An infinite doubly bridged ribbon of HgCl₂, with a cell of 7 bohr and model ions

The chain runs along x with period a = 7 bohr, and each cell holds Hg at (0, 0, 0) and Cl at ±(1/2, 3.4, 0), given as (x/a, y, z) with y and z in bohr. The atoms are clamped model ions, with Z = 2, r_c = 1 for Hg, and Z = 7, r_c = 0.74 for Cl. They repel as point charges, and attract an electron by −Z[erf(2r/r_c + 2) + erf(2r/r_c − 2)]/2r. Electrons, N = 16 per cell, move in all of three-dimensional space with kinetic energy p²/2 and repulsion 1/r (atomic units). Bound the ground-state energy per cell, e, in the limit of long periodic supercells.

Bounds are rounded outwards (lower ones down, upper ones up). Gaps and percentages come from the printed numbers.

From below. Replace the repulsion by erf(r/s)/r with s = 1.4, which is smaller and has a positive Fourier transform. Its energy then lies above its tangent at any reference charge (Onsager). Neutralize each ion by Gaussian clouds ∝ exp(−r²/w²), with the charges Hg 2 (w = 3); Cl 7 (w = 1.5). The electrons become independent, and a cloud of charge q adds q erf(r/√(w² + s²))/r to its ion's potential, which makes it short-ranged:

r | 0.4 | 0.8 | 2 | 3 | 4
Hg | 0.45 | −0.046 | −0.39 | −0.13 | −0.044
Cl | 2.1 | −1.5 | −0.59 | −0.090 | −0.010

The constants per cell are −N/(s√π) = −6.448 for the electrons' self-energy, −22.259 for the clouds', and 0.678 from the leftover repulsions Σqq′ erfc(d/√(w² + w′² + s²))/d between sites at distance d. They come from these pairs, at unrounded d:

pair | d | number per cell | energy
Hg–Cl | 4.880 | 4 | 0.661
Cl–Cl | 6.800 | 1 | 0.001
Hg–Hg | 7.000 | 1 | 0.015
Cl–Cl | 7.000 | 2 | 0.001
others | – | – | 9×10⁻⁵

Neumann walls can only lower the levels, so cut space at a centred tube of cross-section 16 × 12. Outside it the potential exceeds −0.0037, so nothing there lies below the Fermi level, −0.201. Each screened ion's potential is negative from the walls on, so adding its mirror images lowers the potential inside and makes it periodic. Those bands are certified with 4472 cosine and plane waves, where a Schur complement for the others costs 0.039, and on 15 k-points, where concavity in k costs 0.0072. With both allowances they sum to at least −5.988, and the occupied ones, with all but the farthest waves' part of that complement, are:

band | parity | near k = 0 | sampled range | electrons | energy
1 | even in y, even in z | −0.804 | −0.804 to −0.800 | 2 | −1.604
2 | odd in y, even in z | −0.800 | −0.800 to −0.796 | 2 | −1.597
3 | even in y, even in z | −0.281 | −0.289 to −0.277 | 2 | −0.563
4 | odd in y, even in z | −0.219 | −0.260 to −0.218 | 2 | −0.474
5 | even in y, even in z | −0.214 | −0.254 to −0.214 | 2 | −0.480
6 | even in y, odd in z | −0.220 | −0.220 to −0.208 | 2 | −0.428
7 | odd in y, even in z | −0.205 | −0.215 to −0.205 | 2 | −0.421
8 | odd in y, odd in z | −0.210 | −0.210 to −0.201 | 2 | −0.411
The energies total −5.978. Concavity, the farthest waves and rounding take off another 0.010.

From above. Take Bloch orbitals that vanish on the walls (3961 waves, periodic parts frozen around each of 5 k-points). Confining the electric field to the tube can only raise its energy (Thomson), which bounds the electrostatics by an Ewald sum over mirror images, whose cores only repel. The freezing damps exchange at separation r by no more than a factor 1 − (r/19)², and what lies beyond is negative and dropped.

trial state | kinetic | ions and Hartree ≤ | exchange ≤ | e ≤ | time
unpolarized | 9.757 | −33.302 | −5.300 | −28.84 | 6 s

The lower bound depends on the clouds as follows, each with its own s. The sums list the three constants in the order above, and gaps are relative to the trial state's exchange energy.

clouds | s | constants + bands | e ≥ | gap to −28.84, over 5.300 | time
points (w = 0) | 2.1 | −4.299 − 27.403 + 0.012 − 5.939 | −37.63 | 166% | 6 s
Hg 2 (w = 3); Cl 7 (w = 1.5) | 1.4 | −6.448 − 22.259 + 0.678 − 5.988 | −34.02 | 98% | 7 s

At fixed clouds, s trades two losses, measured here in the best trial state: the dropped repulsion erfc(r/s)/r, mirror images included, and the energy of the density's fluctuations about its mean.

s | dropped repulsion | fluctuations | constants + bands | e ≥
0.63 | 0.496 | 9.46 | −14.329 − 25.512 + 0.508 − 1.377 | −40.71
0.98 | 1.19 | 4.79 | −9.211 − 24.180 + 0.568 − 2.483 | −35.31
1.4 | 2.37 | 2.56 | −6.448 − 22.259 + 0.678 − 5.988 | −34.02
1.8 | 3.71 | 1.59 | −5.015 − 20.363 + 0.829 − 10.296 | −34.85
2.1 | 4.78 | 1.17 | −4.299 − 19.000 + 0.975 − 13.639 | −35.97

The walls can also be moved in. The spreads are the electrons' uncertified rms y and z.

tube | potential outside ≥ | e ≥ (Neumann) | spread | e ≤ (Dirichlet) | spread
12 × 8 | −0.21 | −34.40 | 3.55, 1.20 | −28.37 | 3.32, 1.15
14 × 10 | −0.027 | −34.06 | 3.48, 1.19 | −28.78 | 3.40, 1.21
16 × 12 | −0.0037 | −34.02 | 3.46, 1.17 | −28.84 | 3.43, 1.23

So −34.02 ≤ e ≤ −28.84, a gap of 0.324 per electron. Per cell it is 98% of the trial exchange energy and 18% of the upper bound's size. Narrowing the tube to 12 × 8 costs 0.38 below and 0.47 above. At s = 1.4 the two losses make up 45.8% and 49.4% of the gap, and the band sum's allowances 0.9%, which leaves 3.9% for the rest.